Freezing one spin at a time: a lower bound for a 13-site piece of the square lattice in the Hubbard model

The sites, with one orbital each, lie on a square grid:

     1
 2   3   4   5   6
 7   8       9  10  11
                12  13

The 15 nearest-neighbour bonds are 2–3–4–5–6, 7–8, 9–10–11, 12–13, 1–3, 2–7, 3–8, 5–9, 6–10, 10–12 and 11–13. The Hamiltonian is H = −Σ tᵢⱼhᵢⱼ + U Σ nᵢ↑nᵢ↓, where hᵢⱼ = Σσ (c†ᵢσ cⱼσ + h.c.) hops along a bond. The hopping tᵢⱼ is 0.3 on the diagonals 1–2, 1–4, 2–8, 3–7, 4–8, 4–9, 5–10, 6–9, 6–11, 9–12, 10–13 and 11–12, and 1 on the other bonds, with U = 3.

We bound E₀, the lowest energy of this finite lattice model with six electrons, from below using only 13×13 matrices.

Bounds are rounded outwards (lower ones down, upper ones up), unless marked “about”. Gaps and percentages come from the printed numbers.

The one-electron levels are −3.064, −2.700, −1.619, −0.737, −0.147, 0.026, 0.332, 0.588, 0.793, 1.063, 1.548, 1.902 and 2.015, so six free electrons close a shell below a gap of 0.882. Minimizing the one-body part and the interaction separately gives about −14.77. From above, the best determinant found gives −12.5452 and a Lanczos vector of spin 0 over 81,796 determinants gives E₀ ≤ −13.1343, a correlation energy of 0.5891.

Every multiplet has a state with three electrons of each spin. Write H = H↑ + H↓, where H↑ has the up spins' one-body terms and half of the interaction. The down electrons don't move in H↑ (a Falicov–Kimball model), so its minimum is found by freezing them on three sites, raising those by 1.5, and filling the lowest three levels. H↓ has the same minimum. There are 286 patterns, and all were bounded in interval arithmetic in 0.02 s. These are the lowest eight and the highest two. A bond is cut if just one of its ends holds a frozen electron.

frozen on | equivalent patterns | nearest-neighbour bonds cut | moving electrons there | energy ≥
{1, 6, 7} | 1 | 5 | 0.22 | −6.9139
{1, 4, 7} | 1 | 5 | 0.22 | −6.8991
{1, 2, 7} | 1 | 3 | 0.22 | −6.8946
{1, 7, 8} | 1 | 3 | 0.23 | −6.8935
{1, 6, 8} | 1 | 5 | 0.23 | −6.8899
{1, 2, 6} | 1 | 5 | 0.23 | −6.8848
{1, 4, 6} | 1 | 5 | 0.23 | −6.8768
{1, 7, 9} | 1 | 5 | 0.24 | −6.8754
{5, 10, 13} | 1 | 9 | 0.55 | −6.2756
{3, 5, 10} | 1 | 11 | 0.57 | −6.2504

With {1, 6, 7} frozen, the filled levels are −2.921, −2.480 and −1.513, and the next is −0.295. Before rounding, the filled levels add up to the table's first energy, so E₀ ≥ 2×(−6.9139) = −13.8278. That closes 58% of the distance from −14.77 to the upper bound and leaves 118% of the correlation energy.

Nothing yet makes the frozen and the moving electrons share one density, as the two spins do at Sᶻ = 0 in any multiplet. Adding Σ wᵢ(nᵢ↑ − nᵢ↓) to H↑ and subtracting it from H↓ leaves H unchanged, and keeps the halves mirror images. A moving electron now pays wᵢ and a frozen one −wᵢ. The table gives densities per spin and site for the pattern above, each rounded on its own, and tuned values of w, with w₁ = 0.

site | frozen | moving | trial state | w
1 | 1 | 0.04 | 0.10 | 0
2 | 0 | 0.22 | 0.21 | 0.15
3 | 0 | 0.37 | 0.28 | 0.27
4 | 0 | 0.24 | 0.22 | 0.13
5 | 0 | 0.40 | 0.32 | 0.3
6 | 1 | 0.09 | 0.20 | 0.12
7 | 1 | 0.09 | 0.19 | 0.09
8 | 0 | 0.22 | 0.20 | 0.13
9 | 0 | 0.27 | 0.23 | 0.16
10 | 0 | 0.30 | 0.28 | 0.26
11 | 0 | 0.25 | 0.25 | 0.17
12 | 0 | 0.24 | 0.24 | 0.16
13 | 0 | 0.28 | 0.27 | 0.19

lowest patterns now | bonds cut | filled levels' sum ≥ | Σw over the pattern | energy ≥
{2, 7, 10} | 6 | −6.1104 | 0.5 | −6.6104
{1, 3, 10} | 7 | −6.0795 | 0.53 | −6.6095
{2, 9, 11} | 6 | −6.1295 | 0.48 | −6.6095
{1, 3, 9} | 5 | −6.1787 | 0.43 | −6.6087
{3, 9, 11} | 8 | −6.0085 | 0.6 | −6.6085
{1, 3, 4} | 3 | −6.2081 | 0.4 | −6.6081

So E₀ ≥ 2×(−6.6104) = −13.2208, and the gap shrinks by 88%, to 15% of the correlation energy. For other U and electron numbers N the same steps give:

U | N | a lowest pattern at w = 0 | bonds cut | E₀ ≥ | with tuned w | E₀ ≤ (determinant)
−4 | 6 | {3, 5, 10} | 11 | −20.413 | −19.824 | −18.234
0.5 | 6 | {1, 6, 7} | 5 | −14.561 | −14.430 | −14.391
2 | 6 | {1, 6, 7} | 5 | −14.073 | −13.607 | −13.278
4 | 6 | {1, 6, 7} | 5 | −13.630 | −12.930 | −11.818
8 | 6 | {1, 2, 7} | 3 | −13.129 | −12.372 | −9.663
16 | 6 | {1, 2, 7} | 3 | −12.781 | −12.029 | −8.310
3 | 2 | {7} | 2 | −6.111 | −5.945 | −5.842
3 | 4 | {1, 13} | 3 | −11.207 | −10.793 | −10.471
3 | 8 | {1, 8, 9, 11} | 7 | −14.344 | −13.725 | −12.584
3 | 10 | {2, 8, 9, 11, 12} | 10 | −13.412 | −12.876 | −11.130
3 | 12 | {3, 6, 7, 9, 11, 12} | 14 | −11.360 | −11.202 | −9.157